Sturmian bounds for LiHeH₂⁶⁺ as an uneven chain

Nuclei 1–4, of charges 1, 2, 3, 1, are fixed on the z axis at 0, 1.5, 2.5 and 4.5. An electron in ℝ³, at distances r₁, …, r₄ from them, has H = −½Δ − 1/r₁ − 2/r₂ − 3/r₃ − 1/r₄ in atomic units. We enclose its ground energy E.

Bounds are rounded outwards (lower ones down, upper ones up), and the ratios Mv/v up for E's lower bound and down for its upper one. Gaps and percentages of −E come from the printed bounds.

The point group is C∞v, and no two sites are equivalent. The table gives the distances Rᵢⱼ, the potential of the other charges Zⱼ, and ⟨H⟩ (rounded up) in each nucleus's own 1s orbital. Distances, overlaps and matrices are shown rounded, but used unrounded.
site | to 1 | to 2 | to 3 | to 4 | Σ Zⱼ/Rᵢⱼ | 1s energy
1 | 0 | 1.5 | 2.5 | 4.5 | 2.76 | −3.06
2 | 1.5 | 0 | 1 | 3 | 4.00 | −5.82
3 | 2.5 | 1 | 0 | 2 | 2.90 | −7.38
4 | 4.5 | 3 | 2 | 0 | 2.39 | −2.79
Site 3 gives E ≤ −7.38, and merging all 7 units of charge gives E ≥ −24.5.

In the inner product of −½Δ + k²/2, k/rᵢ = Σₙ Pᵢₙ/n, where Pᵢₙ projects on the n² Sturmians of shell n about site i (hydrogen orbitals, all with exponent k). So H ≥ −k²/2 exactly when K = Σ ZᵢPᵢₙ/n is at most k (Birman–Schwinger). Past shell N, replacing 1/n by 1/(N+1) raises K and gives a lower bound on E, while replacing it by 0 gives an upper bound. As Σₙ Pᵢₙ = 1, either leaves a finite matrix.

For N = 1, K ≤ 3.5 + ½Σ ZᵢPᵢ₁, and that sum's nonzero eigenvalues are those of Mᵢⱼ = S(Rᵢⱼ)Zⱼ, with the overlap S(R) = (1+kR)e^(−kR). For a positive v, the top one lies between the least and greatest (Mv)ᵢ/vᵢ (Collatz–Wielandt). At k = 5.1, S(1) = 0.037, S(1.5) = 0.0041 and the rest are under 0.0005. Here are M and a v:
M | 1 | 2 | 3 | 4 | v | Mv/v
1 | 1 | 0.008 | <0.001 | <0.001 | 1 | 1.009
2 | 0.004 | 2 | 0.112 | <0.001 | 1 | 2.116
3 | <0.001 | 0.074 | 3 | <0.001 | 1 | 3.075
4 | <0.001 | <0.001 | 0.001 | 1 | 1 | 1.002
So K ≤ 3.5 + 3.075/2 ≤ 5.1, and E ≥ −13.005.
For the upper bound, K ≥ Σ ZᵢPᵢ₁. At k = 3.1, S(1) = 0.185, S(1.5) = 0.054, S(2) = 0.015, S(2.5) = 0.0038, S(3) = 0.00094 and the rest are under 0.0005. Here are M and a v:
M | 1 | 2 | 3 | 4 | v | Mv/v
1 | 1 | 0.108 | 0.011 | <0.001 | 0 | –
2 | 0.054 | 2 | 0.554 | 0.001 | 1 | 3.108
3 | 0.004 | 0.369 | 3 | 0.015 | 2 | 3.184
4 | <0.001 | 0.002 | 0.044 | 1 | 0 | –
So K reaches 3.108 ≥ 3.1, and E ≤ −4.805.

More shells, with k tuned, give these bounds in interval arithmetic. Only functions invariant under C∞v are needed, as the ground state is positive.
N | functions | tail 7/(N+1) | lower | upper | gap/(−E) | time
1 | 4 | 7/2 | −12.6 | −4.9 | 102% | 20 ms
2 | 12 | 7/3 | −9.59 | −5.84 | 50% | 10 ms
3 | 24 | 7/4 | −8.55 | −6.41 | 28% | 10 ms
4 | 40 | 7/5 | −8.09 | −6.70 | 18% | 20 ms
6 | 84 | 1 | −7.74 | −7.21 | 7.0% | 20 ms
8 | 144 | 7/9 | −7.65 | −7.40 | 3.3% | 40 ms
12 | 312 | 7/13 | −7.585 | −7.500 | 1.1% | 70 ms
16 | 544 | 7/17 | −7.568 | −7.527 | 0.54% | 0.2 s
20 | 840 | 1/3 | −7.562 | −7.537 | 0.33% | 0.7 s
From N = 12 to 20 the gap falls like N^−2.4. The upper bound passes site 3's −7.38 by N = 8. An uncertified Ritz calculation in 226 Gaussians gives −7.552.

A cut only misprices the weight beyond it. Here, uncertified, are the N = 20 trial state's weights ⟨Pᵢₙ⟩ in percent, the Gaussians' ⟨1/rᵢ⟩ = −∂E/∂Zᵢ, and the same derivative of the N = 2 lower bound.
site | n=1 | 2 | 3 | 4 | 5 | 6 | 7 | 8 | n>8 | ⟨1/rᵢ⟩ | at N=2
1 | <0.1 | 0.2 | 1.5 | 6.6 | 15.4 | 19.9 | 14.9 | 8.5 | 33.0 | 0.434 | 1.38
2 | 13.3 | 23.2 | 29.8 | 13.9 | 6.1 | 3.4 | 2.4 | 1.5 | 6.4 | 1.24 | 1.55
3 | 86.2 | 9.8 | 2.5 | 0.7 | 0.3 | 0.1 | 0.1 | 0.1 | 0.2 | 2.82 | 4.08
4 | <0.1 | 0.1 | 1.5 | 8.1 | 20.5 | 23.4 | 13.7 | 8.2 | 24.5 | 0.468 | 1.38
So ⟨−½Δ⟩ ≈ −7.552 + 0.434 + 2×1.24 + 3×2.82 + 0.468 ≈ 4.3. Cutting only some sites from 20 shells to 2 drops the lower bound from −7.562 to −8.193 for {1} (8.4% of −E), −8.148 for {4} (7.8%), −7.972 for {2} (5.4%) and −7.589 for {3} (0.36%).

Changing the charge of {2}, at N = 20:
charge | E
0.5 | [−5.912, −5.885]
1 | [−6.430, −6.404]
1.5 | [−6.974, −6.948]
2 | [−7.562, −7.537]
2.5 | [−8.241, −8.219]
3 | [−9.137, −9.113]
E is concave in it, with slope −⟨1/r₂⟩. So the chords from 2 to 1.5 and 2.5 prove 1.1 ≤ ⟨1/r₂⟩ ≤ 1.41.